Proving the ground-state spin of a seven-site cluster with eight bonds as a site energy varies

The seven sites have one orbital each, and the eight bonds are 1–2–3–4, 1–4, 1–5, 3–5, 3–6 and 3–7. The Hamiltonian is H = −Σ tᵢⱼhᵢⱼ + U Σ nᵢ↑nᵢ↓, where hᵢⱼ = Σσ (c†ᵢσ cⱼσ + h.c.) hops along a bond. The hopping tᵢⱼ is 2 on 2–3, 3–4 and 3–5, and 1 on the other bonds, with U = 4.

Let H(λ) be this Hamiltonian with the energy of sites 6 and 7 lowered by λ. E(S) is the finite model's lowest energy with seven electrons and total spin S. Which spin is lowest at each point of 2 ≤ λ ≤ 5?

Lower bounds are rounded down, intervals where the spin is proved are rounded inwards, and those that contain a crossing outwards. Percentages come from the printed intervals.

Values on a grid prove nothing in between, but each E is a minimum of functions linear in λ, and so is concave. It therefore lies above the chord through any two lower bounds, between their points, and below the straight line ⟨H(λ)⟩ of any one trial state, whose slope is that state's occupation of the shifted sites, with a minus sign. The lower bounds below come from verified Cholesky factorizations (the numbers of multiplets are 784 for S = 1/2 and 392 for S = 3/2; 0.8 s in all), and the lines from the lowest state at each point, rounded upwards.

λ | E(1/2) ≥ | line above E(1/2) | E(3/2) ≥ | line above E(3/2) | other spins ≥
2 | −9.8716 | −5.5321 − 2.1697λ | −10.0445 | −5.7329 − 2.1557λ | −9.5995
3 | −12.1805 | −2.3971 − 3.2611λ | −12.2844 | −5.2509 − 2.3444λ | −11.6860
3.15 | −12.6736 | −2.2389 − 3.3125λ | −12.6389 | −5.132 − 2.3831λ | −12.0049
5 | −19.2863 | −0.431 − 3.771λ | −17.7962 | −1.6098 − 3.2372λ | −16.1949

The lines above E(1/2) from λ = 3.15 and 5 meet at λ ≈ 3.943075, at a height of −15.3003. The nearest rival chord, under E(3/2), is at −14.8498 there and clears both ends too, so S = 1/2 on that whole interval. Between λ = 3 and 3.15, the chord under E(1/2) minus the line −5.2509 − 2.3444λ above E(3/2) goes from 0.1036 to −0.03784, which gives S = 3/2 from 3 up to 3.109. Between λ = 3.15 and 3, the chord under E(3/2) minus the line −2.2389 − 3.3125λ above E(1/2) goes from 0.034375 to −0.1080, which gives S = 1/2 from 3.15 down to 3.1138. The points were chosen one at a time, each near the middle of a long stretch that was still open. Using every interval's chords and the lines from its two ends, they decide this much:

point added | proved | share of the range left open
2 and 5 | S = 3/2 on (2, 2.17); S = 1/2 on (3.75, 5) | 53%
3 | S = 3/2 on (2, 3.08); S = 1/2 on (3.21, 5) | 4.3%
3.15 | S = 3/2 on (2, 3.1114); S = 1/2 on (3.1138, 5) | 0.080%

The quartet and the doublet cross somewhere in 3.1114 ≤ λ ≤ 3.1138. At λ = 3.15 their lines' slopes are −2.3831 and −3.3125, so raising λ favours the doublet.